Rydberg blockade on a 22-site patch of the maple-leaf lattice, at detuning Δ = 1

22 atoms sit on a triangular grid of spacing 1 (dots are empty):
   .   1   2   .   .   .   .
 3   4   5   .   .   .   .   .
   6   .   7   8   9  10  11
 .   .  12  13  14  15   .  16
   .   .  17   .  18   .   .
 .   .   .   .  19  20   .   .
   .   .   .  21   .   .   .
 .   .   .   .  22   .   .   .
A radius of 1.9 blockades 57 pairs. No such pair may be doubly excited. In units of half the Rabi frequency, H = −Σ σˣᵢ − Δk on the allowed configurations, where k counts excited atoms and Δ = 1. Bound the lowest energy E₀.

Bounds, including those on Hψ/ψ, ⟨k⟩ and the cliques' levels, are rounded outwards (lower ones down, upper ones up). Widths come from the printed bounds.

Keeping the blockade only inside the cliques {1,2,4,5}, {3,6}, {7,12,13,17}, {8,9,14,15}, {10,11,16}, {18,20}, {19,21,22} enlarges the space, which can only lower the energy. Each clique is then a superatom whose drive grows as √size, with lowest level −(1 + √(1 + 4×4))/2 > −2.562, −(1 + √(1 + 4×3))/2 > −2.303 and −(1 + √(1 + 4×2))/2 = −2, so E₀ ≥ −3×2.562 − 2×2.303 − 2×2 = −16.292.

Off-diagonal elements are ≤ 0, so E₀ ≥ min Hψ/ψ for any ψ > 0 (Barta). The N(k) configurations with k excitations leave at most F(k) atoms free to be excited. Take ψ = 0.73ᵏ. Then Hψ/ψ (last column) is lowest for an excited set that leaves the most free:
k | N | such a set | its free atoms | F | −k/0.73 − k − 0.73F ≥
0 | 1 | {} | {1…22} | 22 | −16.06
1 | 22 | {16} | {1…9,12,13,14,15,17…22} | 19 | −16.24
2 | 174 | {16,22} | {1…9,12,13,14,15,17,18,20} | 16 | −16.42
3 | 630 | {11,20,22} | {1…9,12,13,14,17} | 13 | −16.6
4 | 1098 | {1,6,16,22} | {7,8,9,13,14,15,17,18,20} | 9 | −16.05
5 | 888 | {1,6,11,20,22} | {7,8,9,13,14,17} | 6 | −16.23
6 | 312 | {1,6,8,17,18,21} | {10,11,16} | 3 | −16.41
7 | 41 | {1,6,7,9,11,20,22} | {} | 0 | −16.59
So this ψ gives E₀ ≥ −16.60. From above, ψ = 0.8ᵏ weights the rows by N×0.64ᵏ ≈ 1, 14.1, 71.3, 165, 184, 95.3, 21.4, 1.80. The unrounded weights give ⟨k⟩ ≥ 3.620, so E₀ ≤ −(1 + 2/0.8)⟨k⟩ ≤ −12.67.

Now let ψ be any function of k. Barta gives E₀ ≥ −16.3 if every ratio r(k) = ψ(k+1)/ψ(k) has F(k)r(k) ≤ 16.3 − k − k/r(k−1). Rounding each down:
  r(0) = 16.3/22 → 0.74
  r(1) = (16.3 − 1 − 1/0.74)/19 → 0.734
  r(2) = (16.3 − 2 − 2/0.734)/16 → 0.723
  r(3) = (16.3 − 3 − 3/0.723)/13 → 0.703
  r(4) = (16.3 − 4 − 4/0.703)/9 → 0.734
  r(5) = (16.3 − 5 − 5/0.734)/6 → 0.748
  r(6) = (16.3 − 6 − 6/0.748)/3 → 0.759
and finally 16.3 − 7 − 7/0.759 ≈ 0.077 ≥ 0. This is a tridiagonal eigenproblem with squared off-diagonals (k+1)F(k) = 22, 38, 48, 52, 45, 36, 21. Rayleigh's upper bound replaces F(k) by its mean (k+1)N(k+1)/N(k), giving 22, 2²×174/22 ≈ 31.6, 3²×630/174 ≈ 32.6, 4²×1098/630 ≈ 27.9, 5²×888/1098 ≈ 20.2, 6²×312/888 ≈ 12.6, 7²×41/312 ≈ 6.44.

Barta's and Rayleigh's bounds, each optimized separately, with parameters counted after symmetry and widths relative to the 6.5462 that driving provably gains below −7:
  ψ(k), from the two tridiagonal eigenvalues (7 parameters): [−16.2932, −12.7588], 54%
  a factor per excited atom (22 parameters, 0.3 s): [−15.8138, −13.4506], 36%
  × a function of k (28 parameters, 0.2 s): [−15.1771, −13.4622], 26%
  × a factor per free atom (48 parameters, 2 s): [−13.9205, −13.5355], 5.9%
  × pair factors at distance 2 in the blockade graph (114 parameters, 9 s): [−13.7047, −13.5424], 2.5%
  eigenvector (all 3166 configurations): [−13.5463, −13.5462]

Eigenvectors also give E₀ ≥ −12.5247 at Δ = 0.75 and −14.6695 at 1.25. By concavity in Δ, the ground state's ⟨k⟩ lies between 4(13.5462 − 12.5247) = 4.086 and 4(14.6695 − 13.5462) = 4.4932.